A spin-4 Bose gas with collision energies 0, 1, 4, 5, 5: bounds for all particle numbers

N bosons of spin f = 4 share one spatial mode, so each has 9 states. With n_F the number of pairs of total spin F = 0, 2, 4, 6, 8,
H = n₂ + 4 n₄ + 5 n₆ + 5 n₈.
Bound the ground-state energy E_N for every N, and the energy per pair e = lim 2E_N/N².

Bounds are rounded outwards (lower ones down, upper ones up), and the certificate's constant and x_F terms down. Gaps and percentages come from the printed numbers.

The energy per pair is linear in the fractions x_F of pairs with each F, and any condensate bounds it from above. In one Zeeman state the x_F are squared Clebsch–Gordan coefficients, and the energies are about 5 for |4⟩, 5 for |3⟩, 4.685 for |2⟩, 3.954 for |1⟩ and 3.705 for |0⟩. The lowest has x = (1/9, 100/693, 162/1001, 20/99, 490/1287). Among all superpositions of two Zeeman states, the following have the two lowest interior minima. The state √p |4⟩ + √(1 − p) |−4⟩ has 5 p² + 5 (1 − p)² + (3682/1287) p(1 − p), which is 4138/1287 ≤ 3.216 at p = 1/2. The state √p |1⟩ + √(1 − p) |−1⟩ has at most 3.9544 p² + 3.9544 (1 − p)² + 5.9479 p(1 − p), which is at most 3.465 at p = 1/2. A search over all 9 amplitudes finds nothing below the best of these, so e ≤ 3.216, with x ≈ (0.111, 0.283, 0.098, 0.008, 0.500).

For k = 1, …, 8, the rank-k multipole's square, N + 2 Σ R_k(F) n_F with the 6j symbol R_k(F) = 9{4 4 F; 4 4 k}, isn't negative. So G_k = Σ R_k(F) x_F ≥ −1/(N − 1), which tends to 0. Minimizing over the x_F under such conditions bounds e from below. Start from e ≥ 0 at x₀ = 1, and each time impose the violated one that gains most.
1. G₁ = (−20 x₀ − 17 x₂ − 10 x₄ + x₆ + 16 x₈)/20 is −1 there. Imposing G₁ ≥ 0 gives e ≥ 2.777, at x₀ = 4/9 and x₈ = 5/9. In its place, G₃ (which was −1.0) would give 1.941, G₇ (which was −1.0) would give 0.797 and G₅ (which was −1.0) would give 0.698.
2. G₃ = (−770 x₀ − 167 x₂ + 365 x₄ − 119 x₆ + 196 x₈)/770 is −10/33 there. Imposing G₃ ≥ 0 gives e ≥ 3.038, at x₀ = 2/57, x₂ = 280/627 and x₈ = 325/627. In its place, G₇ (which was −0.44) would give 2.998 and G₅ (which was −0.43) would give 2.963.
3. G₆ = (2860 x₀ − 1469 x₂ + 1030 x₄ + 601 x₆ + 16 x₈)/2860 is −0.191 there. Imposing G₆ ≥ 0 gives e ≥ 3.194, at x₀ = 1/9, x₂ = 200/693, x₄ = 2/21 and x₈ = 50/99.
All 8 now hold. As Σ x_F = 1,
x₂ + 4 x₄ + 5 x₆ + 5 x₈ ≥ 3.1944 + 1.429 G₁ + 2.584 G₃ + 0.8179 G₆ + 1.9616 x₆,
so for every N, 3.1944 N(N − 1) − 4.8309 N ≤ 2E_N ≤ (4138/1287) N(N − 1). This certificate is rounded.

Unrounded, the best condensate has G₁ = 0, G₂ ≈ 0.51, G₃ = 0, G₄ ≈ 0.098, G₅ = 0, G₆ ≈ 0.0056, G₇ = 0, G₈ ≈ 0.26. With its energy rounded up to 3.216, the excess of 0.0216 over 3.1944 comes from the certificate's terms (multiplier times value in the unrounded state), led by 1.9616·0.00808 for x₆ (73%) and 0.8179·0.00559 for G₆ (21%). The other 6% is rounding.

Any q of the bosons have at least the q-particle ground energy, so that energy per pair also bounds e. It can be taken for the plain H, or after subtracting the best multiples of the G_k.
q | levels | e ≥, plain | e ≥, with G_k | gap | time
2 | 5 | 0.000 | 3.194 | 2.1% | <1 ms
3 | 13 | 2.126 | 3.195 | 2.0% | 0.1 s
4 | 33 | 2.126 | 3.198 | 1.8% | 0.2 s
6 | 151 | 2.565 | 3.202 | 1.4% | 0.6 s
8 | 526 | 2.752 | 3.204 | 1.2% | 2 s
Gaps are shares of 191/45 − 3.216, the gain over the mean pair energy. So 3.204 ≤ e ≤ 3.216, with the lower bound from the row q = 8, whose own certificate isn't printed. With the energy capped at that upper bound, the linear program proves that the optimal condensate has 0.106 ≤ x₀ and a spin per boson, √(20 G₁), of at most 0.44.

At finite N, the bounds on E_N are:
N | ≥ (same certificate) | ≥ (linear program at this N) | ≤ (diagonalization) | ≤ (condensate)
6 | 33.4 | 36.4 | 38.5 | 48.3
8 | 70.1 | 72.9 | 77.1 | 90.1
9 | 93.2 | 95.7 | 102.9 | 115.8
12 | 181.8 | 182.2 | 192.9 | 212.3
16 | 344.6 | 344.7 | 360.1 | 385.9